From density inequalities to an energy bound: Kr¹²⁺

Kr¹²⁺ (chromium-like krypton) has 24 electrons and a fixed nucleus, with H = Σᵢ(−½∇ᵢ² − 36/rᵢ) + W (continuum, nonrelativistic, atomic units), where W sums 1/rᵢⱼ over 276 pairs. A state with density ρ has kinetic energy T ≥ K∫ρ^(5/3) with K = 2.235 (Lieb–Thirring, with Frank, Hundertmark, Jex and Nam's constant), and ⟨W⟩ ≥ D(ρ) − C∫ρ^(4/3) with C = 1.68 (Lieb–Oxford), where D is the Hartree energy. Use them to bound Kr¹²⁺'s lowest energy E.

Bounds are rounded outwards (lower ones down, upper ones up). Gaps and percentages come from the printed numbers.

The Hartree–Fock determinant [Ar] 3d⁶ ⁵D gives E ≤ −2691. It has T = 2691 against K∫ρ^(5/3) = 1959, and a repulsion 84 below its Hartree energy against the allowance C∫ρ^(4/3) = 179 (ρ spherically averaged). So Lieb–Thirring gives away 732, or 27% of T, and Lieb–Oxford 95.

Without W, Lieb–Thirring gives E ≥ −1.471 × 36² × 24^(1/3) ≥ −5500, where the exact shells give −36²(2/2 + 8/8 + 14/18) ≥ −3600. To keep W, use D(ρ) ≥ ∫Vρ − D(σ), which drops D(ρ − σ) ≥ 0. Here σ is a sum of Gaussians of charges q and radii a, with the potential V = Σq erf(r/a)/r. Then E ≥ 24μ − D(σ) + ∫min[Kρ^(5/3) − Cρ^(4/3) − (36/r − V + μ)ρ], minimized over ρ at each point. With (q, a) = (0.36, 0.0076), (2.1, 0.036), (6.9, 0.11), (14.6, 0.31) and μ = −16, E ≥ −4413. That is still 813 below the bare shells.

Instead, apply Lieb–Thirring only to a share ε of T, just to tame the concave term, and keep the rest exact. As f(ρ) = εKρ^(5/3) − Cρ^(4/3) ≥ −C²ρ/(4εK), that costs about εT + 24C²/(4εK) = 2691ε + 7.58/ε, which suggests ε ≈ 0.053. The full bound is best at ε = 0.051, which leaves 24 electrons in h = −0.4745∇² − 36/r + V − C²/(0.204K), a shift of about 6.19. Then (q, a) = (1.4, 0.025), (6.5, 0.11), (9, 0.36), (7.1, 0.47) gives D(σ) ≤ 876.35 (the unrounded sum of self-energies near 31.3, 153, 89.8, 42.8 and cross terms near 91.0, 39.4, 23.8, 175, 108, 122) and, per electron, the lower bounds 1s² −542.99, 2s² −84.36, 2p⁶ −77.46, 3s² −25.25, 3p⁶ −22.92, 3d⁶ −18.88, so E ≥ −2020.76 − 876.35 ≥ −2898.

A better line under f is a tangent to its convex envelope g, taken at the local value of σ: f(ρ) ≥ g(σ) + g′(σ)(ρ − σ). For ε = 0.071, g = f above ρ = (C/(2εK))³ = 148, where the determinant has about 6.8 electrons. Now h = −0.4645∇² − 36/r + V + g′(σ), with (q, a) = (0.19, 0.013), (1.4, 0.03), (6.9, 0.12), (15.3, 0.4). The tables give its terms at a few radii (adding V's parts as rounded), and then its filled levels beside the unscreened ones.

r | σ | V | g′(σ)
0.02 | 8170 | 9 + 46 + 64 + 43 = 162 | 62.2
0.05 | 1220 | 4 + 27 + 61 + 43 = 135 | 6.26
0.1 | 399 | 2 + 14 + 53 + 42 = 111 | −2.16
0.2 | 78 | 0.9 + 7.0 + 33.9 + 39.8 = 81.6 | −4.45
0.5 | 9 | 0.4 + 2.8 + 13.8 + 28.2 = 45.2 | −4.45
1 | 0.0829 | 0.2 + 1.4 + 6.9 + 15.3 = 23.8 | −4.45

subshell | electrons | −36²/(1.858n²) | determinant's orbital energy | level ≥
1s | 2 | −698 | −532 | −517.35
2s | 2 | −174 | −81.9 | −81.46
2p | 6 | −174 | −75.0 | −75.97
3s | 2 | −77.5 | −21.4 | −23.62
3p | 6 | −77.5 | −18.8 | −21.51
3d | 6 | −77.5 | −14.8 | −17.57

With D(σ) ≤ 882.19 (the unrounded sum of self-energies near 1.11, 26.1, 158, 233 and cross terms near 9.18, 12.3, 8.20, 88.1, 60.3, 285) and ∫[σg′(σ) − g(σ)] ≤ 49.02, E ≥ −1935.16 − 882.19 − 49.02 ≥ −2867. Other shares, with σ refitted, give:

ε | constant shift: E ≥ | tangent: E ≥ | gain
0.02 | −3041 | −3040 | 1
0.04 | −2907 | −2895 | 12
0.1 | −2974 | −2876 | 98
0.3 | −3752 | −3042 | 710

Evaluating each step in the determinant splits the gap (uncertified):

step | constant, ε = 0.051 | tangent, ε = 0.071
Lieb–Oxford | 95 | 95
Lieb–Thirring on εT | 37 | 52
replacing f by a line | 69 | 25
D(ρ − σ) | 1 | 1
the rest (orbital relaxation, mesh and rounding) | 5 | 3

The pointwise, constant and tangent bounds miss the determinant by 64%, 7.7% and 6.5% of its energy. In the last, Lieb–Oxford causes 54% of the gap. The bound −2867 closes 81% of the bare shells' gap. Onsager's smearing, which needs no share of T, gives the best bound, E ≥ −2768. The pointwise, constant and tangent bounds took 0.4, 0.7 and 3 seconds, but the constant one started from the σ of Onsager's bound, which took 2.